Magnetization steps of spins 1/2 on a 14-site fragment of the square lattice

All 14 sites have spin s = 1/2. H = Σ J Sᵢ·Sⱼ over 17 bonds:
J = 1 on 1–2, 1–4, 2–5, 3–4, 3–8, 4–5, 4–9, 6–7, 6–11, 7–8, 7–12, 8–9, 10–11, 10–13, 11–12, 11–14, 13–14
Bound the lowest energy E(S) of each total spin. With M the total Sᶻ, which M are provably the ground state's in H − hM?

Bounds on E(S) are rounded outwards (lower ones down, upper ones up), and the largest ε is rounded up. Gaps, steps and percentages come from the printed numbers.

The polarized state has E(7) = 17×0.25 = 4.25. A magnon Σ uᵢS⁻ᵢ lowers this by ε if εuᵢ = Σⱼ J sⱼ(uᵢ − uⱼ). Here Σⱼ J sⱼ is 1 on {1,2,3,5,6,9,10,12,13,14}, 2 on {4,11} and 1.5 on {7,8}, which leads to ε(ε − 1)⁴(ε² − 2ε + 1/2)(ε² − 4ε + 7/2)(ε⁵ − 7ε⁴ + 17ε³ − (33/2)ε² + (21/4)ε − 1/4) = 0. The largest ε is just under 2.7762. Magnons are bosons whose hard cores and SᶻSᶻ repulsion (J > 0) only raise the energy, so E(7 − k) ≥ 4.25 − 2.7762k, and ε is the saturation field.

For S = 2, split H − 0.6M into solvable pieces, whose minima add up to a lower bound. S(A) sums the spins on the sites A, and a ⊗ b → c gives the sizes of two spins and of their sum. M′ is a piece's own M:
  0.7 S₂·S(1,5) − 0.3M′ is least at 1/2 ⊗ 1 → 1/2: 0.7×(−1) − 0.3×(1/2) = −0.85; likewise S₁₃·S(10,14)
  0.7 S₄·S(1,3,5,9) is least at 1/2 ⊗ 2 → 3/2: 0.7×(−1.5) = −1.05; likewise S₁₁·S(6,10,12,14)
  0.2 S₇·S(6,12) − 0.3M′ is least at 1/2 ⊗ 1 → 1/2: 0.2×(−1) − 0.3×(1/2) = −0.35; likewise S₈·S(3,9)
  0.5 S₇·S(6,8,12) is least at 1/2 ⊗ 3/2 → 1: 0.5×(−1.25) = −0.625; likewise S₈·S(3,7,9)
  0.3 S(1,5)·S(2,4) − 0.3M′ is least at 1 ⊗ 1 → 0: 0.3×(−2) − 0.3×0 = −0.6; likewise S(10,14)·S(11,13)
  0.3 S(3,9)·S(4,8) − 0.3M′ is least at 1 ⊗ 1 → 0: 0.3×(−2) − 0.3×0 = −0.6; likewise S(6,12)·S(7,11)
Bonds in several pieces get their full J: 0.7 + 0.3 = 1 on 1–2, 1–4, 3–4; 0.5 + 0.3 + 0.2 = 1 on 3–8; 2×0.5 = 1 on 7–8 (and bonds equivalent by symmetry). The pieces' fields total 2×0.3 = 0.6 on every site. The sum is −2×0.85 − 2×1.05 − 2×0.35 − 2×0.625 − 2×0.6 − 2×0.6 = −8.15, so at M = S, E(S) ≥ −8.15 + 0.6S.

A moment bound minimizes ⟨H⟩ requiring only ⟨O†O⟩ ≥ 0 for spin polynomials O of a given degree (at degree 3, scalars and vectors on connected sites), and that S² acts as S(S+1) in the moments used. From degree 2 it also uses two facts about a sector's lowest state: ⟨[H, Sᵢ·Sⱼ×Sₖ]⟩ = 0, and ⟨[O, [H, O]]⟩ ≥ 0 for O = Σ c Sᵢ·Sⱼ. At S = 2 the sizes are 27 (<0.1 s), 509 (0.6 s) and 803 (1 s) moments. Certified bounds on E(S), with the pieces retuned for each S:
S | multiplets | magnons ≥ | pieces ≥ | degree 1 ≥ | degree 2 ≥ | degree 3 ≥ | trial ≤
6 | 13 | 1.473 | 1.416 | −6.716 | 1.473 | 1.473 | 1.474
5 | 77 | −1.303 | −1.417 | −8.673 | −1.247 | −1.231 | −1.227
4 | 273 | −4.079 | −4.102 | −10.236 | −3.381 | −3.337 | −3.317
3 | 637 | −6.855 | −5.894 | −11.415 | −4.874 | −4.788 | −4.716
2 | 1001 | −9.631 | −6.950 | −12.196 | −6.113 | −6.028 | −5.994
1 | 1001 | −12.408 | −7.250 | −12.595 | −6.852 | −6.841 | −6.838
0 | 429 | −15.184 | −7.250 | −12.751 | −6.915 | −6.910 | −6.909

Relative to the spectrum's width, about 4.25 + 6.909 = 11.159, the worst gaps to the trial energies are 74% for magnons (at S = 0), 11% for pieces (at S = 3), 73% for degree 1 (at S = 6), 1.4% for degree 2 (at S = 3) and 0.65% for degree 3 (at S = 3).

M = S is lowest wherever its trial energy − hS is below the lower bound − hS′ of every other spin S′. That proves these steps below saturation:
  M = 0 between h = 0 and −6.841 + 6.909 = 0.068
  M = 1 between h = −6.838 + 6.91 = 0.072 and −6.028 + 6.838 = 0.81
  M = 2 between h = −5.994 + 6.841 = 0.847 and −4.788 + 5.994 = 1.206
  M = 3 between h = −4.716 + 6.028 = 1.312 and −3.337 + 4.716 = 1.379
  M = 4 between h = −3.317 + 4.788 = 1.471 and −1.231 + 3.317 = 2.086
  M = 5 between h = −1.227 + 3.337 = 2.11 and 1.473 + 1.227 = 2.7
  M = 6 between h = 1.474 + 1.231 = 2.705 and 4.25 − 1.474 = 2.776
The widest of these, at 1/7 of the full M, spans 27% of the saturation field. The graph is bipartite, so Lieb–Mattis gives S = 0 at h = 0 without any numerics.